Weighted clusters for a compass–Γ-type model on the dice lattice, K = (1, 1), Γ = 0.5

Spins 1/2 with Pauli matrices σ = (X, Y, Z) sit on the infinite dice lattice (the dual of the tiling 3.6.3.6). Its 2D cell has three sites (A, B1, B2), and B1(1,0) is B1 shifted by (1,0) cells. Each cell's six bonds form two symmetry classes:
class 1, K₁ = 1: x-bonds A–B1, A–B1(1,0), A–B2, A–B2(−1,0) (making one-dimensional strands)
class 2, K₂ = 1: y-bonds A–B1(0,1), A–B2(0,−1) (making three-site paths)
H = Σ K σᵞᵢσᵞⱼ + Γ Σ (σᵅᵢσᵝⱼ + σᵝᵢσᵅⱼ) counts each bond once, with Γ = 0.5. Here γ is the bond's own axis, and α and β are the other two. Bound the ground-state energy per site, e.

Bounds are rounded outwards (lower ones down, upper ones up). Unless stated otherwise, gaps and percentages come from the printed numbers.

Let k₁, k₂ be the means of ⟨σᵞσᵞ⟩ over each class and g₁, g₂ those of ⟨σᵅσᵝ + σᵝσᵅ⟩ over each class. Then e = (4/3)k₁ + (2/3)k₂ + (2/3)g₁ + (1/3)g₂. One bond is diagonal in Bell states, with levels −1, −1, 0, 2. Term by term, e ≥ −2 × 1 = −2.0000.

Any state bounds e from above. These repeat a unit along the given cell vectors, perhaps with commuting or disjoint gates on top, so that interval arithmetic can evaluate them on the infinite lattice.
optimized unit | repeated by | e ≤
three unentangled spins | (1,0) (0,1) | −1.4574
three spins with 6 commuting gates exp(−iθSᶻSᶻ), one a bond, in local axes | (1,0) (0,1) | −1.4818
one 12-site cluster | (2,−2) (1,1) | −1.4802
one 15-site cluster joined by three 4-site and one 3-site gate | (2,1) (1,−2) | −1.4844

For Anderson's cluster bound, spread one cell's total couplings, 4 for k₁, 2 for k₂, 2 for g₁ and 1 for g₂, over the matching terms in a cluster, to make an operator W. Averaged over its symmetry copies, ⟨W⟩ = 3e in the ground state, so e ≥ λ/3 for its lowest eigenvalue λ. The weights can be tuned, and other terms added with weights that cancel over equivalent places, since neither changes that average. These are five of 38 clusters tried with tuned weights, each the best trade-off of bound and simplicity in its size range, except IV, picked as a weaker contrast:
I, a class-1 bond with three of its seven neighbours: A, B1, B2(0,−1), A(0,−1), B2(−1,0)
II, B1 with its three neighbours and three further sites: B1, A(0,−1), A, A(−1,0), B2(−1,0), B2(0,−1), B2(−1,−1)
III, a class-1 bond with five of its seven neighbours and one further site: A, B1, B2(0,−1), A(0,−1), B2(−1,0), A(−1,0), B1(0,1), A(−1,1)
IV, a class-1 square with four of its ten neighbours: A, B1, A(−1,0), B2(−1,0), B1(0,1), B2(0,−1), B1(−1,1), B2(−1,−1)
V, A with its six neighbours and four further sites: A, B1(0,1), B2(0,−1), B1, B2, B1(1,0), B2(−1,0), A(0,1), A(0,−1), A(1,−1), A(−1,1)

The table has certified lower bounds on e, with the number of free weights in brackets. The gap is from a row's best bound to the best trial state's energy, relative to that energy's magnitude, 1.4844.
cluster | sites | bonds by class | equal weights | tuned weights | added pair terms | added four-site terms | gap | seconds
I | 5 | 3+2 | −1.5521 | −1.5336 (6) | −1.5225 (39) | −1.5212 (75) | 2.5% | 0.7
II | 7 | 6+3 | −1.5348 | −1.5120 (6) | −1.5096 (39) | not run | 1.7% | 0.6
III | 8 | 6+4 | −1.5382 | −1.5108 (6) | −1.4938 (48) | not run | 0.63% | 3
IV | 8 | 4+4 | −1.6963 | none free | −1.5393 (3) | not run | 3.7% | 0.3
V | 11 | 8+6 | −1.5082 | −1.4966 (4) | −1.4891 (26) | not run | 0.32% | 8
On V, tuned weights close 49% of the gap from −1.5082 and added pair terms 32%. The 7 sites of II beat the 8 of IV by 0.0297.

Number the sites of V from 1 to 11. Each row's terms share its weight evenly.
for | terms | equal weight | mean in a ground state of that W | tuned weight
k₁ | 1–4, 1–5, 1–6, 1–7 | 2 | −0.823 | 2.3
k₁ | 2–8, 2–11, 3–9, 3–10 | 2 | −0.820 | 1.7
k₂ | 1–2, 1–3 | 2/3 | −0.162 | 1.1
k₂ | 4–9, 5–8, 6–10, 7–11 | 4/3 | −0.303 | 0.9
g₁ | 1–4, 1–5, 1–6, 1–7 | 1 | −0.142 | 1.3
g₁ | 2–8, 2–11, 3–9, 3–10 | 1 | −0.152 | 0.7
g₂ | 1–2, 1–3 | 1/3 | −0.429 | 0.5
g₂ | 4–9, 5–8, 6–10, 7–11 | 2/3 | −0.434 | 0.5
Equal weights let k₂ be −0.303 on 4–9 but −0.162 on the equivalent 1–2. Tuning gives these two terms the weights 0.23 and 0.55, and both means become −0.223 in a mixture of the tuned W's lowest states. With these rounded weights, interval Cholesky factorization proves W ≥ −4.4908, so e ≥ −1.4970. The table's −1.4966 comes from a separate certificate, with the weights tuned to seven decimals.

That optimum still tells apart operators that the lattice makes equivalent. Added terms equalize the sets (a), (b) and (c) in turn, each the best of up to four tried, using three of the 22 further free weights.
set | added terms | mean just before its turn | weight
(a) | Z₁Z₄, Z₁Z₅, Z₁Z₆, Z₁Z₇ | −0.105 | 0.03
(a) | Z₂Z₈, Z₃Z₉, Z₃Z₁₀, Z₂Z₁₁ | −0.189 | −0.03
(b) | Z₁Z₂, Z₁Z₃ | −0.221 | 0.16
(b) | Z₅Z₈, Z₄Z₉, Z₆Z₁₀, Z₇Z₁₁ | −0.262 | −0.16
(c) | X₂Z₅, X₂Z₇, X₃Z₄, X₃Z₆ | 0.249 | −0.3
(c) | Z₃X₄, Z₂X₅, Z₃X₆, Z₂X₇ | 0.274 | 0.3
The eight earlier weights are now 3.1, 0.9, 1.14, 0.86, 1.71, 0.29, 0.66, 0.34. With this rounding, W ≥ −4.4788, so e ≥ −1.4930, a gain of 0.004. With unrounded weights, the three steps bring 34.5%, 30.1% and 35.4% of the gain. The table's −1.4891 comes from a separate certificate, with all 26 free weights tuned to seven decimals.

The best lower bound is the table's entry for V with added pair terms, whose certificate isn't printed. So −1.4891 ≤ e ≤ −1.4844, which is 0.0270 to 0.0317 below the unentangled state's −1.4574. Diagonalizing 12 sites with periods (2,−2) (1,1) gives an uncertified −1.4871.
uncertified mean | optimum of cluster V | best trial state | difference × coefficient in e
k₁ | −0.8152 | −0.8246 | −0.0125
k₂ | −0.2015 | −0.1803 | 0.0141
g₁ | −0.1633 | −0.1518 | 0.0077
g₂ | −0.4766 | −0.4905 | −0.0046
The last column adds up to 0.0047, which is cluster V's gap.

Retuning cluster III, without added terms, at other values of Γ gives these bounds, beside its uncertified means:
Γ | e ≥ | k₁ | k₂ | g₁ | g₂
−0.1 | −1.4033 | −0.94 | −0.21 | 0.01 | 0.14
0.1 | −1.4033 | −0.94 | −0.21 | −0.01 | −0.14
0.3 | −1.4363 | −0.91 | −0.22 | −0.05 | −0.27
0.7 | −1.6560 | −0.62 | −0.28 | −0.37 | −0.63
0.9 | −1.8722 | −0.42 | −0.32 | −0.58 | −0.68
1.3 | −2.4447 | −0.05 | −0.38 | −0.94 | −0.56
Used as a trial state at another Γ, the original ground state has energy e + ((4/3)g₁ + (2/3)g₂)(Γ − 0.5), which can't be below that row's bound. Since e ≤ −1.4844, Γ = 0.7 gives (4/3)g₁ + (2/3)g₂ ≥ (−1.6560 + 1.4844)/0.2 ≥ −0.858 and Γ = 0.3 gives (4/3)g₁ + (2/3)g₂ ≤ (−1.4363 + 1.4844)/(−0.2) ≤ −0.240.